Delsarte–Yudin bounds for 41 pure states on ℂP⁶ with the exponential repulsion exp(−2r)

N = 41 pure states of a system with 7 levels act as classical particles. Unit vectors x and y have the distance r = √(1 − |⟨x,y⟩|²). The energy E sums exp(−2r) over all 820 pairs, and E₀ is its minimum.

Bounds are rounded outwards (lower ones down, upper ones up). Gaps come from the printed bounds.

Write exp(−2r) as f(t), with t = |⟨x,y⟩|². The zonal polynomials of ℂP⁶ are P₁ = (7t − 1)/6, P₂ = (36t² − 16t + 1)/21, P₃ = (165t³ − 135t² + 27t − 1)/56, P₄ = (715t⁴ − 880t³ + 330t² − 40t + 1)/126, … By the addition theorem, each structure factor S_k = 1 + (2/41) Σ_pairs P_k(t) is a sum of squares. For h = Σ c_k P_k,
E = 840.5 c₀ − 20.5 h(1) + Σ_pairs (f − h) + 20.5 Σ_(k≥1) c_k S_k,
so E₀ ≥ 840.5 c₀ − 20.5 h(1) if h ≤ f and c₁, c₂, … ≥ 0.

Where should h touch f? The uniform moments are ⟨t^j⟩ = 1/7, 1/28, … If S₁ to S_m vanished, a particle's 40 partners would have Σ t^j = 41⟨t^j⟩ − 1 = 34/7, 13/28, … up to j = m. Rule m, the Gauss or Radau quadrature for these sums, puts w partners at each root t of a polynomial. As f's derivatives are nonnegative, its Hermite interpolant there is an h ≤ f. Each has c_k ≥ 0, and proves E₀ ≥ 20.5 Σ w f. The last column is the rule's own 1 + Σ w P_(m+1)(t), which no real configuration can make negative. All entries are calculated from the unrounded t and w.
m | polynomial | t (w) | f(t) | lower bound | S_(m+1)
1 | 140t − 17 | 0.121 (40) | 0.1534 | 125.7959 | 0.22
At m = 2 the rule needs w = −11 at t = 0. Rule 1 has S₃ = 1.4, S₄ = 0.87, S₅ = 1.0, S₆ = 1.0, S₇ = 0.98, and nothing negative up to k = 12, so by duality those degrees add nothing.

The tangent at t = 0.12 is, to 7 decimals,
h = 0.1531762 + 0.1632864(t − 0.12)
= 0.1335818 + 0.1632864t
= 0.1569085 + 0.1399598 P₁.
Here f − h = (t − 0.12)² f⁽²⁾(ξ)/2 ≥ 0, h(1) = 0.296868 and E₀ ≥ 125.795.

The best of 1000 numerical descents has, numerically, 41 inequivalent sites, with t from 0.02 to 0.166. Its verified energy gives 125.7959 ≤ E₀ ≤ 125.8318. Random positions average 130.858, so the correlation energy (the amount that the upper bound saves) is 5.026. Relative to the correlation energy, the gap is 0.71% at degree 1.

Of the remaining gap of 0.0359, Σ (f − h) supplies 91.1% (all shares are uncertified, and from unrounded values). Here the trial's pairs are assigned to the relaxed optimum's nearest shell in t:
r | partners, relaxed | partners, trial | share of gap
0.937 | 40.0 | 40 | 91.1%
The S_k supply 8.9%. Forbidding P_k at degree 1 adds the last column to the relative gap. A 0 means zero within the solvers' tolerance.
k | c_k | relaxed S_k | trial S_k | share of gap | loss
1 | 0.140 | 0 | 0.0011 | 8.9% | 295%

No slack term can exceed the gap, so a ground state has every r ≥ 0.67 (by interval bounds on the last f − h; the trial's least is 0.913) and S₁ ≤ 0.0359/(20.5c₁) ≤ 0.013.